Two fermions and an impurity in a one-dimensional trap

Two identical fermions A of mass 2 and an atom B of mass 1 move on a continuous line, each in a harmonic trap with ħ = ω = 1. Pairs repel by gδ(x − x′), with g(AB) = 0.5. E is the second level of odd parity of the internal motion, without the centre of mass's ½.

Bounds are rounded outwards (lower ones down, upper ones up). Gaps come from the printed numbers.

In mass-scaled coordinates this is a plane oscillator, where a pair of reduced mass μ makes a δ line of strength γ = g√μ: 0.5√(2/3) = 0.40825 for AB. Each ordering fills a wedge of angle φ, with cos²φ = 1 × (2/3)/2² = 1/6 (65.91°) for AAB and cos²φ = (2/3) × (2/3)/1² = 4/9 (48.19°) for ABA. Free levels are 2, 4, 4, 6, 6, 6, 8, 8, …, and hard cores on all three pairs give 1 + 180°/48.19° in ABA, so 4 ≤ E ≤ 4.736.

In the free states with (2, 1) and (0, 3) quanta along and across AA, √π V = 2 × 0.40825 × [[25/144, 0.2606], [0.2606, 0.6134]] ≈ [[0.142, 0.213], [0.213, 0.501]], with eigenvalues 0.043 and 0.600, so first order estimates 4 + 0.043/√π = 4.024.

Weinstein weakens each line by letting it act on only n Hermite modes. With G their free resolvent, each negative eigenvalue of 1/γ + G(ε) is a level lifted above ε. One mode for each line lifts this level by less than 0.01.

Rayleigh–Ritz with polynomials in each wedge's polar coordinates gives upper bounds. Gaps are relative to the shift from 4, about 0.0254.
n | trial functions | lower | upper | gap | time
1 | hard cores | 4.00 | 4.74 | 2913% | 40 ms
2 | 12 | 4.02 | 4.16 | 551% | 50 ms
4 | 40 | 4.025398 | 4.025438 | 0.16% | 50 ms
8 | 84 | 4.02539908 | 4.02539917 | 0.00035% | 70 ms
So 4.02539908 ≤ E ≤ 4.02539917.

The same methods enclose the other low levels of this symmetry.
level | free | bounds (lower at n = 8) | all cores hard
lowest | 2 | [2.342276, 2.342279] | 1 + 180°/65.91° ≈ 3.731 in AAB
third | 4 | [4.303072, 4.303079] | 3 + 180°/65.91° ≈ 5.731 in AAB
fourth | 6 | [6.020790, 6.020791] | 1 + 360°/65.91° ≈ 6.462 in AAB
fifth | 6 | [6.054312, 6.054313] | 3 + 180°/48.19° ≈ 6.735 in ABA
sixth | 6 | [6.277911, 6.277923] | 5 + 180°/65.91° ≈ 7.731 in AAB

Scaling all couplings:
g(AB) | lower at n = 16 | upper
0.05 | 4.0024317 | 4.0024318
0.25 | 4.0124009 | 4.0124010
1 | 4.0530769 | 4.0530770
5 | 4.2902375 | 4.2902391